Moment hierarchy for the spin-1/2 XXZ model on the bond-decorated diamond lattice, Δ = 0.5

Spins 1/2 with Pauli matrices X, Y, Z sit on the infinite diamond lattice with an extra site on every bond. Its 3D cell has six sites (A1, A2, B1 to B4), and B4(1,0,0) is B4 shifted by (1,0,0) cells. Each cell's eight bonds are equivalent, with J = 1: A1–B1, A1–B2, A1–B3, A1–B4(1,0,0), A2–B1, A2–B2(0,−1,0), A2–B3(0,0,1), A2–B4.
H = Σ J (XᵢXⱼ + YᵢYⱼ + Δ ZᵢZⱼ) counts each bond once, with Δ = 0.5. Bound the ground-state energy per site, e.

Bounds and proved ranges are rounded outwards (lower ends down, upper ends up). Gaps and percentages come from the printed numbers.

Let t be the mean of ⟨XX + YY⟩ over the bonds and z that of ⟨ZZ⟩ over the bonds. Then e = (4/3)t + (2/3)z. Averaged over spin rotations about z, a bond has ⟨XX⟩ = ⟨YY⟩ = t/2. Squares give a first bound. Products are symmetrized, so that anticommuting strings cancel, and a string outside H is bounded by ±1.
Call A1 site 0 and B1, B2, B3, B4(1,0,0) sites 1 to 4, with T₁ = X₀X₁+X₀X₂+X₀X₃+X₀X₄+Y₀Y₁+Y₀Y₂+Y₀Y₃+Y₀Y₄ and T₂ = Z₀Z₁+Z₀Z₂+Z₀Z₃+Z₀Z₄. For V = 7 + T₁ + 0.6 T₂,
  0 ≤ V² = 49 + 14T₁ + 8.4 T₂ + T₁² + 1.2 T₁T₂ + 0.36 T₂².
On average T₁ = 4t, T₂ = 4z, T₁² ≤ 32 − 8z, T₁T₂ = −4t and T₂² ≤ 16, so 51.2 t + 25.6 z ≥ −86.76.
Multiplying by 0.02604 gives e ≥ −2.25924 + R, with the remainder R = 0.00009 t + 0.00005 z (rounded away from zero). Since t ≥ −2 and z ≥ −1, R ≥ −0.00023. So e ≥ −2.2595.

Any state bounds e from above. These repeat a unit along the given cell vectors, perhaps with commuting or disjoint gates on top, so that interval arithmetic can evaluate them on the infinite lattice.
optimized unit | repeated by | e ≤
six unentangled spins | (1,0,0) (0,1,0) (0,0,1) | −1.3333
six spins with 8 commuting gates exp(−iθSᶻSᶻ), one a bond, in local axes | (1,0,0) (0,1,0) (0,0,1) | −1.6600
one 16-site and one 8-site cluster | (1,0,0) (1,−1,1) (0,2,2) | −1.5873
one 16-site and one 8-site cluster joined by six 4-site gates | (1,1,1) (1,0,2) (1,−1,−1) | −1.6772

The matrix ⟨P†Q⟩ over any list of operators is positive semidefinite in every state. A ground state averaged over symmetries keeps its energy, so entries can be equated under translations and 48 point operations, and many vanish or coincide by spin symmetries and time reversal. Optimizing over the remaining entries, or moments, is a semidefinite program, whose dual certificate is verified in interval arithmetic. Lists are centred on A1 and B1, with 1 included, and reach is the sum of an operator's sites' distances from the centre, in bonds. For example, with A1, B1, B2, B3 as sites 0 to 3, the matrix's real part includes
P \ Q | X₀ | X₁ | X₂ | iZ₀Y₂ | iZ₀Y₃
X₀ | 1 | (1/2)t | (1/2)t | (1/2)t | (1/2)t
X₁ | (1/2)t | 1 | ⟨X₁X₂⟩ | 0 | 0
X₂ | (1/2)t | ⟨X₁X₂⟩ | 1 | −z | 0
iZ₀Y₂ | (1/2)t | 0 | −z | 1 | ⟨X₁X₂⟩
iZ₀Y₃ | (1/2)t | 0 | 0 | ⟨X₁X₂⟩ | 1

rung | operators added (how many at each centre) | moments | e ≥ | relative gap to −1.6772 | uncertified t, z | seconds
1 | X, Y, Z to reach 1 (15+9); H's own bond strings to reach 1 (12+6) | 6 | −1.8576 | 11% | −1.21, −0.37 | <0.1
2 | X, Y, Z to reach 6 (279+297); H's own bond strings to reach 7 (96+96) | 271 | −1.8576 | 11% | −1.21, −0.37 | 0.4
3 | other Pauli strings on bonds to reach 5 (120+84) | 335 | −1.7825 | 6.3% | −1.16, −0.35 | 0.8
4 | products of spins two steps apart to reach 4 (198+171) | 760 | −1.7278 | 3.0% | −1.14, −0.30 | 2
5 | three-spin products to reach 3 (270+189) | 1264 | −1.7089 | 1.9% | −1.13, −0.29 | 4
6 | X, Y, Z to reach 8 (585+621); H's own bond strings to reach 11 (312+312); other Pauli strings on bonds to reach 9 (408+300); products of spins two steps apart to reach 6 (414+333); three-spin products to reach 5 (270+351) | 4001 | −1.7018 | 1.5% | −1.13, −0.30 | 64
Three-spin products live on connected triples.

Starting from rung 5's −1.7089, each group of operators is either dropped or extended by one shell, and the extensions' gains were used to choose rung 6:
operators | e ≥ if dropped | next reach (how many) | moments | e ≥ if extended
X, Y, Z | −1.7262 | 7 (459+387) | 1596 | −1.7078
H's own bond strings | −1.7097 | 9 (204+150) | 1480 | −1.7087
other Pauli strings on bonds | −1.7151 | 7 (192+192) | 1433 | −1.7057
products of spins two steps apart | −1.7197 | 6 (414+333) | 1781 | −1.7066
three-spin products | −1.7278 | 5 (270+351) | 1585 | −1.7084
Dropping three-spin products costs most, 0.0189 or 60% of that rung's gap. Of the extensions that were run, that of other Pauli strings on bonds gains most, 0.0032 or 10% of that rung's gap. Adding other Pauli strings on bonds gained 0.0751 at first, but only 0.0062 of that is lost by dropping them now.

Rung 6 raises the −2.2595 worked out above to −1.7018, with a separate certificate that isn't printed. So −1.7018 ≤ e ≤ −1.6772, which is 0.3439 to 0.3685 below the unentangled state's −1.3333. Quantum Monte Carlo on 1296 sites at temperature 1/10 gives an uncertified −1.6846 ± 0.0003, 70% of the way from the lower bound to the upper. Minimizing and maximizing a mean under rung 5 and e ≤ −1.6772 bounds it too.
symmetry-averaged mean | rung 6, uncertified | best trial state | proved range
t | −1.128 | −1.113 | −1.150 to −1.069
z | −0.296 | −0.290 | −0.378 to −0.219
XX on A1–A2 (2 steps) | 0.341 | not run | 0.233 to 0.434
XX on A1–B4 (3 steps) | −0.359 | not run | −0.443 to −0.249
XX on A1–A1(1,0,0) (4 steps) | 0.300 | not run | 0.127 to 0.426

At other values of Δ, rung 5 and a state with commuting gates, its repeating unit and angles chosen afresh for each row, give these bounds, beside the rung's uncertified means:
Δ | e ≥ | e ≤ | relative gap | t | z | XX on A1–A2
−0.1 | −1.5019 | −1.4663 | 2.4% | −1.15 | −0.22 | 0.42
0.1 | −1.5644 | −1.5251 | 2.6% | −1.15 | −0.25 | 0.40
0.3 | −1.6334 | −1.5902 | 2.7% | −1.14 | −0.27 | 0.37
0.7 | −1.7907 | −1.7332 | 3.3% | −1.12 | −0.32 | 0.32
0.9 | −1.8795 | −1.8090 | 3.9% | −1.09 | −0.35 | 0.29
1.3 | −2.2081 | −2.1644 | 2.0% | −0.66 | −0.76 | 0.08